Carrying a lower bound's operators from one geometry to the next: 4 electrons in 4 orbitals of formaldehyde oxide with its C–O2 bond stretched to 1.45 Å

Formaldehyde oxide (CH₂O₂, SMILES C=[O+][O-], with its heavy atoms numbered from the left), with its C–O2 bond stretched from 1.25 to 1.45 Å. It lies in the xy plane. Bond lengths in Å: O2–O3 1.29. We keep 4 electrons in 4 localized RHF/cc-pVDZ orbitals, and freeze the other 20. Filled in the mean field: 1 = p(O3), 2 = σ(C–O2). Empty: 3 = πz*(C–O2–O3), 4 = σ*(C–O2).

Let a_p and b_p remove an up and a down electron from orbital p, and E_pq = a_p†a_q + b_p†b_q. Then H = Σ h_pq E_pq + ½ Σ (pq|rs) (E_pq E_rs − δ_qr E_ps) is defined by these rounded integrals, with h_pq = h_qp and (pq|rs) = (qp|rs) = (rs|pq). Any others are set to zero. That can drop small repulsion integrals, apart from their mean field, which we add to h. With that and the rounding, this H is only a model of the active space. Energies are in millihartree.
h11 = −1865, h22 = −2499, h33 = −1580, h44 = −1360, h12 = −68, h14 = −9, h24 = 204
(11|11) = 771, (11|22) = 319, (11|33) = 328, (11|44) = 296, (22|22) = 825, (22|33) = 502, (22|44) = 688, (33|33) = 479, (33|44) = 502, (44|44) = 652
(12|12) = 4, (13|13) = 6, (14|14) = 11, (23|23) = 20, (24|24) = 179, (34|34) = 31
(11|12) = 16, (11|14) = 55, (11|24) = −46, (22|12) = −12, (22|14) = −31, (22|24) = −108, (33|12) = −7, (33|14) = −17, (33|24) = −4, (44|12) = −15, (44|14) = −33, (44|24) = −32
(12|14) = 3, (12|24) = −15, (13|34) = −3, (14|24) = −10, (23|34) = 2

E₀ is the lowest energy of this finite-basis H for 4 electrons with total spin 0. ⟨H⟩ is linear in the moments γ_pq = ⟨E_pq⟩ and Γ(pq|rs) = ⟨E_pq E_rs⟩ − δ_qr γ_ps, the spin-free one- and two-electron reduced density matrices (RDMs). As H is real, we can take the state to be real, with γ_pq = γ_qp and Γ(pq|rs) = Γ(rs|pq) = Γ(qp|sr). Minimizing ⟨H⟩ over all values of the moments that meet a chosen set of necessary conditions is a semidefinite program, and gives a lower bound (the variational 2-RDM method, or bootstrap).

Our operators are the excitations E_pq, the triplet excitations M_pq = √6 b_p†a_q, the singlet pairs S_pq = b_q a_p + b_p a_q, the triplet pairs T_pq = √6 a_q a_p, the hole pairs S† and T†, and c_p = √2 a_p and c†. The square roots only clear fractions. Averaging a state over all directions of its spin leaves γ and Γ unchanged, so we always do so, for trial states too. Then γ and Γ determine the averages of our operators' products. Normal ordering gives
⟨E_pq†E_rs⟩ = δ_pr γ_qs + Γ(qp|rs)
⟨M_pq†M_rs⟩ = 3δ_pr γ_qs − Γ(qp|rs) − 2Γ(qs|rp)
⟨S_pq†S_rs⟩ = Γ(pr|qs) + Γ(ps|qr)

The N-representability conditions that we impose are:
- Sum rules, two for the number of electrons and one for the total spin: Σ γ_pp = 4, Σ_r Γ(pq|rr) = 3γ_pq and Σ_r Γ(pr|rq) = 0.
- Box bounds: 0 ≤ γ_pp ≤ 2, 0 ≤ Γ(pp|qq) ≤ 4, and any other γ is within ±1 and Γ within ±2.
- ⟨A†A⟩ ≥ 0 for each single operator A above.
- The square O†O has ⟨O†O⟩ ≥ 0 for every real combination O of the operators in a chosen basis, so that their moment matrix ⟨A†B⟩ is positive semidefinite. It has a block for each type of operator, and the constant 1 counts as type E. Complete blocks give the P (S, T), Q (S†, T†) and G (E, M) conditions.

This H is small enough to diagonalize, so we do that first. To make a trial state, we take the main kets of the exact lowest state, and optimize and round their amplitudes. This trial state, which we don't normalize, gives an upper bound. In its kets, pq creates the singlet pair a_p†b_q† + a_q†b_p†, and pp creates a_p†b_p†.
ψ = 100|11 22⟩ − 9|11 44⟩ − |11 33⟩ − |12 44⟩ − |22 44⟩
Its energy is U ≈ −5880.483, and its correlation energy, counted from its first ket, is 16.5. The orbitals hold 2.00, 1.98, 0.00 and 0.02 electrons. By the gap we mean U minus the lower bound, and by a gain or loss a rise or fall of the lower bound. We also solve with complete blocks beforehand, and use that bound and E₀ to judge our progress and decide when to stop.

We start with these operators in the basis:
Complete blocks: S†, T†
The bound is then −5945.3.

At each step we look for single operators or small groups that would rule out the current minimizer, and shortlist them, mainly by cheap estimates that use ψ. We try each candidate by solving again, and keep the one that raises the bound most per operator. Those that we show or work through are picked afterwards: the winner, and a sample that favours large gains and violations. Choices are made before rounding, and ties or very near ties are broken arbitrarily. Gains, losses and computed bounds follow from the rounded gaps, so a very small gain or loss shows as zero. Moments, matrix entries, weights and other diagnostics are each rounded from unrounded values, so they can disagree in the last digits, or show as zero when small. Numbers are computed in floating point unless they are called proved. Proved bounds are rounded outwards, and the windows between them come from the printed numbers, as do percentages. By the minimizer we mean the optimal moments, taken near their analytic centre if they aren't unique.

The dual solution is a certificate: it writes ⟨H⟩ as the bound plus nonnegative terms, such as weighted squares. A term's slack is its value in ψ, so the slacks add up to the gap and show where the bound, or ψ, falls short. In a tight certificate, an operator's square can therefore have a large weight only if the operator nearly annihilates ψ. A certificate's split into squares isn't unique, so squares that we quote in different places can come from different splits.

Step 1. The gap is 64.8. We try 22 candidates, and show 6.
Slack in each block or other part of the certificate, leaving out any that rounds to zero: S† 65.
(a) The minimizer has Γ(23|43) = −0.12 (0.00 in ψ; coefficient 4 in ⟨H⟩, counting every term with this moment), Γ(22|44) = 0.00, Γ(24|42) = 0.00 and Γ(33|33) = 0.02. For O = S24 + 0.9 S33,
⟨O†O⟩ = [Γ(22|44) + Γ(24|42)] + 1.62Γ(33|33) + 3.6Γ(23|43) = 0.00 + 0.03 − 0.43 = −0.40, against 0.001 in ψ.
Adding S24 and S33 gains 0.6.
(b) The minimizer has Γ(34|34) = −1.99 (0.00 in ψ; coefficient 31 in ⟨H⟩), γ33 = 0.02, γ44 = 0.00, Γ(33|44) = 0.00 and Γ(34|43) = 0.00. For O = M34 − M43,
⟨O†O⟩ = [3γ44 − 2Γ(33|44) − Γ(34|43)] + [3γ33 − 2Γ(33|44) − Γ(34|43)] + 6Γ(34|34) = 0.00 + 0.06 − 11.94 = −11.88, against 0.1 in ψ.
Adding M34 and M43 gains 54.3.
Gains from other candidates: E34 and E43 → 54.2; M23 and M43 → 0.5; M24 and M33 → 0.8; S33 and S44 → 54.3.
We keep M34 and M43. Since M34 takes an electron from the nearly empty σ*(C–O2), it nearly annihilates ψ, and its square averages to only 0.050 there. The new certificate has M34 in the square of M34 − 0.3 M43, with weight 15, and its cross terms with M34 supply 28 of the coefficient 31 of Γ(34|34) in ⟨H⟩.

In tables, O combines the new operators, and perhaps some already in the basis, so that its square has a negative average at the minimizer.

Steps 2 to 8, showing only what we keep:
step | gap | add | O | ⟨O†O⟩ | in ψ | gain
2 | 10.48 | M13 | M13 + M34 | −0.69 | 0.050 | 2.18
3 | 8.30 | E24, E33, E42 | E24 + 0.3 E33 + 0.1 E42 | −0.037 | 0.0004 | 5.60
4 | 2.699 | E41 | E24 + 0.1 E42 − 0.05 E41 | −0.0047 | 0.0034 | 0.876
5 | 1.823 | E11 | E24 + 0.1 E42 − 0.04 E11 | −0.0062 | 0.0068 | 0.499
6 | 1.324 | M23 | M23 − M34 | −0.49 | 0.051 | 0.490
7 | 0.834 | E14 | E24 − 0.9 E14 + 0.1 E42 | −0.0085 | 0.00072 | 0.185
8 | 0.649 | S22, S33, S44 | S44 + 0.8 S33 + 0.1 S22 | −0.028 | 0.0012 | 0.172

With 13 operators added, the gap is 0.477. We stop here, and accept this gap against the 0.157 that complete blocks would leave. We try removing each operator in turn, and drop M43, S13†, S23† and S34†, which add little. The gap is then 0.487.

The sum-of-squares certificate for the conditions that we chose, rounded to rational numbers and verified in exact arithmetic, proves E₀ ≥ −5880.971. These are some of its main squares:
weight | operator | slack
380 | E24 + 0.09 E42 − 0.06 E14 + 0.06 E33 + … | 0.071
256 | S22† − 0.16 S24† + 0.09 S44† − 0.03 S14† + … | 0.056
176 | T13† + 0.17 T23† + … | 0.109
50 | S44 + 0.15 S33 + 0.09 S22 | 0.060
To see why E24 and E42 go together, note that E24|11 44⟩ = E42|11 22⟩. These kets have amplitudes −9 and 100 in ψ, so they cancel in E24 + 0.09 E42. Its square averages to 0.00020 in ψ, against 0.016 for E24 alone.
Note that S22†|11 44⟩ = S44†|11 22⟩. These kets have amplitudes −9 and 100 in ψ, so they cancel in S22† + 0.09 S44†. Its square averages to 0.00040 in ψ, against 0.033 for S22† alone.
Since T13† puts an electron into the nearly full p(O3), it nearly annihilates ψ, and its square averages to only 0.0012 there.

With the trial state, we have proved −5880.971 ≤ E₀ ≤ −5880.483, a window of 0.488, or 3.0% of ψ's correlation energy. Our earlier diagonalization gave E₀ ≈ −5880.619, so the lower bound is off by 0.352 and the upper by 0.136.

The next geometry: 4 electrons in 4 orbitals of formaldehyde oxide with its C–O2 bond stretched to 1.75 Å. The orbitals are now 1 = p(O3), 2 = σ(C–O2), 3 = pz(C), 4 = σ*(C–O2). We number each geometry's orbitals to match the last as well as we can, by their names, integrals and mean-field density, and carry each operator over by those numbers. H now has these integrals:
h11 = −1732, h22 = −1886, h33 = −1376, h44 = −1424, h12 = −127, h14 = −14, h24 = 143
(11|11) = 688, (11|22) = 313, (11|33) = 257, (11|44) = 380, (22|22) = 608, (22|33) = 453, (22|44) = 560, (33|33) = 527, (33|44) = 424, (44|44) = 582
(12|12) = 20, (13|13) = 4, (14|14) = 74, (23|23) = 26, (24|24) = 173, (34|34) = 22
(11|12) = 21, (11|14) = 124, (11|24) = −67, (22|12) = 4, (22|14) = −82, (22|24) = −13, (33|12) = −25, (33|14) = −56, (33|24) = 79, (44|12) = 24, (44|14) = −63, (44|24) = −77
(12|14) = −3, (12|24) = −54, (13|23) = −7, (13|34) = −7, (14|24) = 2, (23|34) = 19

As before, we first diagonalize H, solve with complete blocks, and make a trial state:
ψ = 50|11 22⟩ − 8|11 44⟩ − 3|22 44⟩ − 2|11 33⟩ − |11 24⟩ − |12 33⟩ − |12 44⟩
Its energy is U ≈ −4761.079, and its correlation energy, counted from its first ket, is 33. The orbitals hold 1.99, 1.95, 0.00 and 0.06 electrons.

With the same 25 operators, the bound is −4820.2 and the gap is 59.1. This is what removing some of them would lose, for the last H and for this one:
operator | loss before | loss now
M34 | 0.460 | 4.5
S14† | 322 | 907
T13† | 0.767 | 7.1
T23† | 0.767 | 7.1
T24† | 8.14 | 90.5
T34† | 0.033 | 1.2

Steps 1 to 3, showing only what we keep:
step | gap | add | O | ⟨O†O⟩ | in ψ | gain
1 | 59.1 | E44 | E44 − 0.8 E24 − 0.4 E42 | −1.2 | 0.27 | 48.5
2 | 10.55 | S11 | S44 + 0.2 S22 + 0.1 S11 | −0.048 | 0.019 | 1.79
3 | 8.76 | S24 | S24 + 0.6 S33 | −0.058 | 0.016 | 1.19

Step 4. The gap is 7.57. We try 22 candidates, and show 6.
Slack by part: single operators 1.6, E 1.4, M 0.3, S 1.0, S† 2.2, T† 1.1.
Terms with most slack, taking at most one from each block: the square of S22† − 0.9 S12† + 0.85 S24† + 0.46 S14† + … with weight 23 has 1.9; the square of S23† with weight 31 has 1.6.
add | O | ⟨O†O⟩ | in ψ | gain
1 | E24 − 0.5 E11 + 0.2 E42 − 0.2 E44 + 1 | −0.017 | 0.011 | 1.84
E22 | E24 − 0.4 E11 + 0.4 E22 + 0.3 E33 + 0.2 E42 | −0.024 | 0.023 | 1.84
E23, E32 | E23 + 0.1 E32 | −0.011 | 0.0078 | 0.06
M11, M33 | M33 + 0.5 M11 | −0.068 | 0.0012 | 1.75
S12, S14 | S14 − 0.9 S33 + 0.2 S12 − 0.1 S22 | −0.077 | 0.11 | 1.32
S14 | S14 − 0.9 S24 − 0.8 S33 − 0.1 S22 | −0.083 | 0.056 | 0.34
We keep the constant.

Step 5. The gap is 5.73. We try 21 candidates, and show 8.
add | O | ⟨O†O⟩ | in ψ | gain
E23, E32, E34 | E23 + 0.4 E34 + 0.1 E32 | −0.028 | 0.016 | 0.21
M11, M33 | M33 + 0.5 M11 | −0.059 | 0.0012 | 0.36
M21, M22 | M22 − 0.4 M21 | −0.033 | 0.014 | 0.29
M22, M33, M44 | M22 − M33 + 0.6 M44 | −0.19 | 0.005 | 0.51
M32 | M13 + 0.6 M34 + 0.1 M32 | −0.044 | 0.092 | 0.23
S12 | S44 + 0.7 S33 − 0.2 S12 + 0.2 S22 + 0.1 S11 | −0.044 | 0.043 | 0.73
S12, S14 | S14 − 0.9 S33 − 0.7 S24 + 0.1 S12 | −0.11 | 0.057 | 1.60
S14 | S14 − 0.9 S24 − 0.7 S33 | −0.075 | 0.054 | 0.63
We keep S12 and S14. The new certificate has S12 in the square of S44 + 0.3 S33 + 0.18 S22 − 0.07 S12 + …, with weight 55, and its cross terms with S12 supply −4.7 of the coefficient −14 of Γ(13|23) in ⟨H⟩.

Step 6. The gap is 4.13. We try 16 candidates, and show 10.
Terms with most slack: the square of S22† − 0.8 S12† + 0.68 S14† + 0.37 S11† + … with weight 25 has 1.0; the square of E24 − 0.43 E11 − 0.21 E44 + 0.87 + … with weight 180 has 1.0.
(a) The minimizer has Γ(23|32) = −0.051 (0.00 in ψ; coefficient 26 in ⟨H⟩), Γ(33|33) = 0.055 (0.00 in ψ), γ22 = 1.935, γ33 = 0.055, Γ(22|22) = 1.935 and Γ(22|33) = 0.051. For O = M22 − M33,
⟨O†O⟩ = [3γ22 − 3Γ(22|22)] + [3γ33 − 3Γ(33|33)] + 2[Γ(22|33) + 2Γ(23|32)] = 0.000 + 0.000 − 0.102 = −0.102, against 0.007 in ψ.
Adding M22 and M33 gains 0.34, though neither helps alone.
(b) The minimizer has Γ(13|31) = 0.020 (−0.004 in ψ; coefficient 4 in ⟨H⟩), γ11 = 1.946, Γ(11|11) = 1.913 and Γ(11|33) = 0.033. For O = M33 + 0.5 M11,
⟨O†O⟩ = [3γ33 − 3Γ(33|33)] + 0.25[3γ11 − 3Γ(11|11)] − [Γ(11|33) + 2Γ(13|31)] = 0.000 + 0.025 − 0.073 = −0.048, against 0.0012 in ψ.
Adding M11 and M33 gains 0.54, though neither helps alone.
Gains from other candidates: E23 and E31 → 0.03; E23, E31 and E32 → 0.29; E23 and E32 → 0.09; E23, E32 and E34 → 0.10; M22, M33 and M44 → 0.57; M22 and M44 → 0.25; S13 and S23 → 0.02; S23 and S34 → 0.33.
We keep M11 and M33. The new certificate has M11 in the square of M33 + 0.61 M11, with weight 34.

Step 7. The gap is 3.59. We try 16 candidates, and show 10.
Slack by part: single operators 0.04, E 0.88, M 0.06, S 1.39, S† 0.80, T† 0.42.
(a) The minimizer has Γ(12|12) = 0.028 (0.019 in ψ; coefficient 20 in ⟨H⟩) and Γ(33|33) = 0.025 (0.005 in ψ). For A = M12, B = M33 and C = M21,
⟨A†A⟩ = 3γ22 − 2Γ(11|22) − Γ(12|21) = 0.039
⟨A†B⟩ = −Γ(12|33) − 2Γ(13|32) = −0.019, ⟨B†B⟩ = 3γ33 − 3Γ(33|33) = 0.01
⟨A†C⟩ = −3Γ(12|12) = −0.084, ⟨B†C⟩ = −Γ(12|33) − 2Γ(13|32) = −0.019, ⟨C†C⟩ = 3γ11 − 2Γ(11|22) − Γ(12|21) = 0.13
So O = A + 0.7B + 0.6C has ⟨O†O⟩ = −0.053, against 0.012 in ψ.
Adding M12 and M21 gains 0.16, and separately they gain 0.00 and 0.13.
(b) The minimizer has Γ(33|44) = 0.029 (0.000 in ψ) and Γ(34|34) = 0.029 (0.014 in ψ; coefficient 22 in ⟨H⟩). For A = M43 and B = M34,
⟨A†A⟩ = 3γ33 − 2Γ(33|44) − Γ(34|43) = 0.0477
⟨A†B⟩ = −3Γ(34|34) = −0.0873, ⟨B†B⟩ = 3γ44 − 2Γ(33|44) − Γ(34|43) = 0.149
So O = A + 0.6B has ⟨O†O⟩ = −0.0034, against 0.027 in ψ.
Adding M43 gains 0.07.
(c) The minimizer has Γ(11|14) = −0.05 (0.00 in ψ; coefficient 248 in ⟨H⟩) and Γ(11|24) = −0.02 (−0.07 in ψ; coefficient −134 in ⟨H⟩). For A = M11, B = M12 and C = M14,
⟨A†A⟩ = 3γ11 − 3Γ(11|11) = 0.035
⟨A†B⟩ = 3γ12 − 3Γ(11|12) = 0.024, ⟨B†B⟩ = 3γ22 − 2Γ(11|22) − Γ(12|21) = 0.039
⟨A†C⟩ = 3γ14 − 3Γ(11|14) = 0.030, ⟨B†C⟩ = 3γ24 − 2Γ(11|24) − Γ(12|41) = −0.030, ⟨C†C⟩ = 3γ44 − 2Γ(11|44) − Γ(14|41) = 0.052
So O = A − 0.9B − 0.9C has ⟨O†O⟩ = −0.037, against 0.028 in ψ.
Adding M12 and M14 gains 0.28, and separately they gain 0.00 and 0.03.
Gains from other candidates: E12 → 0.02; M14 → 0.03; M14 and M44 → 0.14; M21 → 0.13; M22 → 0.03; M41 → 0.03; S13 and S23 → 0.00.
We keep M12 and M14. The new certificate has M14 in the square of M11 − 0.86 M12 − 0.81 M14 + 0.43 M33, with weight 17, and its cross terms with M14 supply 81 of the coefficient 248 of Γ(11|14) in ⟨H⟩.

With 10 operators added, the gap is 3.31. We stop here to keep the program small. We try removing each operator in turn, and drop 9 that add little. We keep these, with a gap of 3.37:
Block E: 1, E11, E24, E42, E44
Block M: M11, M12, M14, M33
Block S: all but S13, S23 and S34
Block S†: all but S13†, S23† and S34†
Block T†: T12†, T14†, T24†

The sum-of-squares certificate for the conditions that we chose, rounded to rational numbers and verified in exact arithmetic, proves E₀ ≥ −4764.45. These are some of its main squares:
weight | operator | slack
207 | E24 − 0.45 E11 + 0.16 E42 + 0.92 + … | 0.84
129 | S11† + 0.64 S14† + 0.12 S12† + 0.08 S44† + … | 0.19
103 | S44 − 0.61 S24 + 0.15 S22 + 0.08 S11 + … | 0.68
62 | S22† − 0.76 S24† − 0.49 S14† + 0.43 S12† + … | 0.19
Note that E24|11 44⟩ = E42|11 22⟩. These kets have amplitudes −8 and 50 in ψ, so they cancel in E24 + 0.16 E42. Its square averages to 0.0024 in ψ, against 0.052 for E24 alone.

With the trial state, we have proved −4764.45 ≤ E₀ ≤ −4761.07, a window of 3.38, or 10% of ψ's correlation energy. Our earlier diagonalization gave E₀ ≈ −4761.37, so the lower bound is off by 3.08 and the upper by 0.30.

The next geometry: 4 electrons in 4 orbitals of formaldehyde oxide with its C–O2 bond stretched to 2.50 Å. The orbitals are now 1 = sp(C), 2 = π(O2–O3), 3 = pz(C), 4 = π*(O2–O3). H now has these integrals:
h11 = −1489, h22 = −1586, h33 = −1248, h44 = −1350, h12 = −44, h14 = −15, h24 = −58
(11|11) = 613, (11|22) = 225, (11|33) = 527, (11|44) = 249, (22|22) = 574, (22|33) = 180, (22|44) = 575, (33|33) = 610, (33|44) = 200, (44|44) = 604
(12|12) = 7, (13|13) = 62, (14|14) = 24, (24|24) = 209, (34|34) = 2
(11|12) = 10, (11|14) = −70, (11|24) = 38, (22|12) = −8, (22|14) = 59, (22|24) = −18, (33|12) = 4, (33|14) = −66, (33|24) = 27, (44|14) = 58, (44|24) = 25
(12|14) = −2, (12|24) = 35, (13|34) = −11, (14|24) = −6

As before, we first diagonalize H, solve with complete blocks, and make a trial state:
ψ = 50|11 22⟩ − 17|11 44⟩ − 10|22 33⟩ + 3|33 44⟩ − 2|14 22⟩ + |11 24⟩ − |12 44⟩
Its energy is U ≈ −4159.590, and its correlation energy, counted from its first ket, is 83. The orbitals hold 1.92, 1.79, 0.07 and 0.21 electrons, each rounded separately.

With the same 26 operators, the bound is −4489 and the gap is 329. This is what removing some of them would lose, for the last H and for this one:
operator | loss before | loss now
E11 | 69.7 | 4
E24 | 61.9 | 3
S22 | 9.72 | 6
S44 | 36.3 | 34
S14† | 98.4 | 6
S33† | 1.22 | 1
S44† | 14.62 | 7

Step 1. The gap is 329. We try 22 candidates, and show 9.
Slack by part: single operators 1, E 21, M 6, S 162, S† 139.
Terms with most slack: the square of S22 − 0.2 S12 + 0.18 S24 − 0.1 S44 + … with weight 36 has 141; the square of S44† − 0.59 S22† + 0.48 S14† + 0.42 S24† + … with weight 26 has 139.
(a) The minimizer has Γ(14|33) = 0.64 (0.00 in ψ; coefficient −132 in ⟨H⟩), Γ(11|33) = 0.09, Γ(13|31) = −0.04, Γ(13|34) = 0.07, Γ(33|44) = 1.73 and Γ(34|43) = −0.76. For O = S13 − 0.5 S34,
⟨O†O⟩ = [Γ(11|33) + Γ(13|31)] + 0.25[Γ(33|44) + Γ(34|43)] − [Γ(13|34) + Γ(14|33)] = 0.05 + 0.24 − 0.71 = −0.42, against 0.002 in ψ.
Adding S13 and S34 gains 5, though neither helps alone.
(b) The minimizer has Γ(22|22) = 0.02 (1.79 in ψ), Γ(11|11) = 0.22 (1.92 in ψ), γ22 = 1.01 (1.79 in ψ), γ11 = 1.07 and Γ(11|22) = 1.91. For O = E22 − 0.9 E11,
⟨O†O⟩ = [γ22 + Γ(22|22)] + 0.81[γ11 + Γ(11|11)] − 1.8Γ(11|22) = 1.03 + 1.04 − 3.44 = −1.37, against 0.50 in ψ.
Adding E22 gains 263.
Gains from other candidates: E14, E22 and E33 → 324; E33 → 263; M41 and M44 → 3; M42 → 1; M44 → 3; S13† and S34† → 5; T12, T14 and T24 → 6.
We keep E22, which counts the electrons in π(O2–O3). The sum E22 + E44 counts the electrons in π(O2–O3) and π*(O2–O3) together, and that number fluctuates much less than its parts: its variance is 0.0034 in ψ, against 0.37 for E22 alone. The new certificate has E22 in the square of E22 + 0.79 E44 + 0.13 E24 − 1.78 + …, with weight 260.

Step 2. The gap is 65.9. We try 22 candidates, and show 10.
(a) The minimizer has Γ(14|33) = 1.03 (0.00 in ψ; coefficient −132 in ⟨H⟩), Γ(33|44) = 0.82 (0.01 in ψ), γ33 = 0.73, γ44 = 0.87, Γ(14|41) = 0.41, Γ(14|44) = −0.43, Γ(33|33) = 0.17 and Γ(44|44) = 0.34. For O = E33 − 0.8 E14 − 0.7 E44,
⟨O†O⟩ = [γ33 + Γ(33|33)] + 0.64[γ44 + Γ(14|41)] + 0.49[γ44 + Γ(44|44)] − 1.6Γ(14|33) − 1.4Γ(33|44) + 1.12Γ(14|44) = 0.90 + 0.82 + 0.59 − 1.65 − 1.15 − 0.48 = −0.97, against 0.34 in ψ.
Adding E14 and E33 gains 60.9, and separately they gain 60.9 and 0.0.
(b) The minimizer has Γ(13|31) = −0.54 (0.00 in ψ; coefficient 62 in ⟨H⟩), Γ(11|33) = 0.54, Γ(13|34) = −0.05 and Γ(34|43) = −0.26. For O = S13 − 0.8 S34,
⟨O†O⟩ = [Γ(11|33) + Γ(13|31)] + 0.64[Γ(33|44) + Γ(34|43)] − 1.6[Γ(13|34) + Γ(14|33)] = 0.00 + 0.36 − 1.57 = −1.21, against less than 0.01 in ψ.
Adding S13 and S34 gains 18.6, though neither helps alone.
(c) The minimizer has Γ(22|22) = 0.46 (1.79 in ψ) and Γ(11|11) = 0.71 (1.92 in ψ). For A = E22, B = E11 and C = E14,
⟨A†A⟩ = γ22 + Γ(22|22) = 1.60
⟨A†B⟩ = Γ(11|22) = 1.70, ⟨B†B⟩ = γ11 + Γ(11|11) = 1.97
⟨A†C⟩ = Γ(14|22) = −0.48, ⟨B†C⟩ = γ14 + Γ(11|14) = 0.30, ⟨C†C⟩ = γ44 + Γ(14|41) = 1.28
So O = A − 0.9B + 0.5C has ⟨O†O⟩ = −0.29, against 0.49 in ψ.
Adding E14 gains 60.9.
Gains from other candidates: E14 and E21 → 61.0; E21 → 13.9; E41 → 27.4; M22 → 6.6; M22, M24 and M44 → 16.8; M44 → 6.6; S13†, S23† and S34† → 13.9.
We keep E14, which moves an electron from π*(O2–O3) to sp(C).

Step 3. The gap is 5.00. We try 14 candidates, and show 6.
Terms with most slack: the square of T24† + 0.47 T14† − 0.03 T12† with weight 28 has 1.2; the square of S44 − 0.54 S24 + 0.36 S22 + 0.3 S14 + … with weight 67 has 1.2.
add | O | ⟨O†O⟩ | in ψ | gain
E21 | E24 + 0.34 E42 + 0.126 E11 + 0.1 E44 − 0.07 E21 − 0.3 | −0.00023 | 0.0079 | 0.07
E41 | E24 + 0.35 E42 − 0.12 E22 + 0.1 E11 − 0.1 E14 − 0.05 E41 | −0.0026 | 0.0064 | 0.37
M22 | M33 + 0.9 M22 | −0.19 | 0.003 | 0.37
M24 | M11 − 0.7 M33 + 0.2 M24 | −0.018 | 0.033 | 0.05
S13, S34 | S13 − S34 | −0.079 | 0.0062 | 0.63
S13†, S23†, S34† | S13† + 0.1 S23† − 0.03 S34† | −0.0016 | 0.00042 | 0.02
We keep E41, which moves an electron from sp(C) to π*(O2–O3).

Step 4. The gap is 4.63. We try 10 candidates, and show 7.
Slack by part: single operators 0.36, E 1.06, M 0.05, S 1.32, S† 0.62, T† 1.22.
add | O | ⟨O†O⟩ | in ψ | gain
E12 | E12 − 0.4 E14 − 0.1 E44 | −0.019 | 0.073 | 0.09
E21 | E22 + E44 + 0.3 E14 − 0.2 E21 − 2 | −0.0036 | 0.0074 | 0.53
M22 | M33 + 0.9 M22 | −0.17 | 0.003 | 0.30
M41 | M33 − 0.8 M11 + 0.2 M14 − 0.02 M41 | −0.0021 | 0.016 | 0.02
M42 | M11 − 0.6 M33 + 0.02 M42 | −0.0016 | 0.012 | 0.01
M44 | M11 + M44 | −0.19 | 0.004 | 0.30
S13†, S23† | S13† + 0.2 S23† | −0.0041 | 0.0062 | 0.05
We keep E21, which moves an electron from sp(C) to π(O2–O3).

With 4 operators added, the gap is 4.10. We stop here, and accept this gap against the 2.643 that complete blocks would leave. We try removing each operator in turn, and drop M11, M12, S24 and T12†, which add little. The gap is then 4.25.

The sum-of-squares certificate for the conditions that we chose, rounded to rational numbers and verified in exact arithmetic, proves E₀ ≥ −4163.85. These are some of its main squares:
weight | operator | slack
238 | E44 + 0.99 E22 + 0.33 E14 − 2.05 + … | 0.41
69 | E24 + 0.34 E42 + 0.13 E11 − 0.1 E22 + … | 0.36
62 | S22† + 0.34 S44† + 0.21 S14† + 0.13 S12† + … | 0.23
58 | S44 + 0.34 S22 + 0.23 S14 − 0.07 S12 + … | 0.77
The sum E22 + E44 counts the electrons in π(O2–O3) and π*(O2–O3) together, and that number fluctuates much less than its parts: its variance is 0.0034 in ψ, against 0.37 for E44 alone.

With the trial state, we have proved −4163.85 ≤ E₀ ≤ −4159.59, a window of 4.26, or 5.1% of ψ's correlation energy. Our earlier diagonalization gave E₀ ≈ −4160.57, so the lower bound is off by 3.28 and the upper by 0.98.

Here is a summary, with the gap that each H has if we give it the final basis, or complete blocks:
C–O2 in Å | gap at first | added | dropped | kept | gap then | with the final basis | with complete blocks
1.45 | 64.8 | 13 | 4 | 25 | 0.487 | 0.522 | 0.157
1.75 | 59.1 | 10 | 9 | 26 | 3.37 | 11.07 | 2.041
2.5 | 329 | 4 | 4 | 26 | 4.25 | 4.25 | 2.643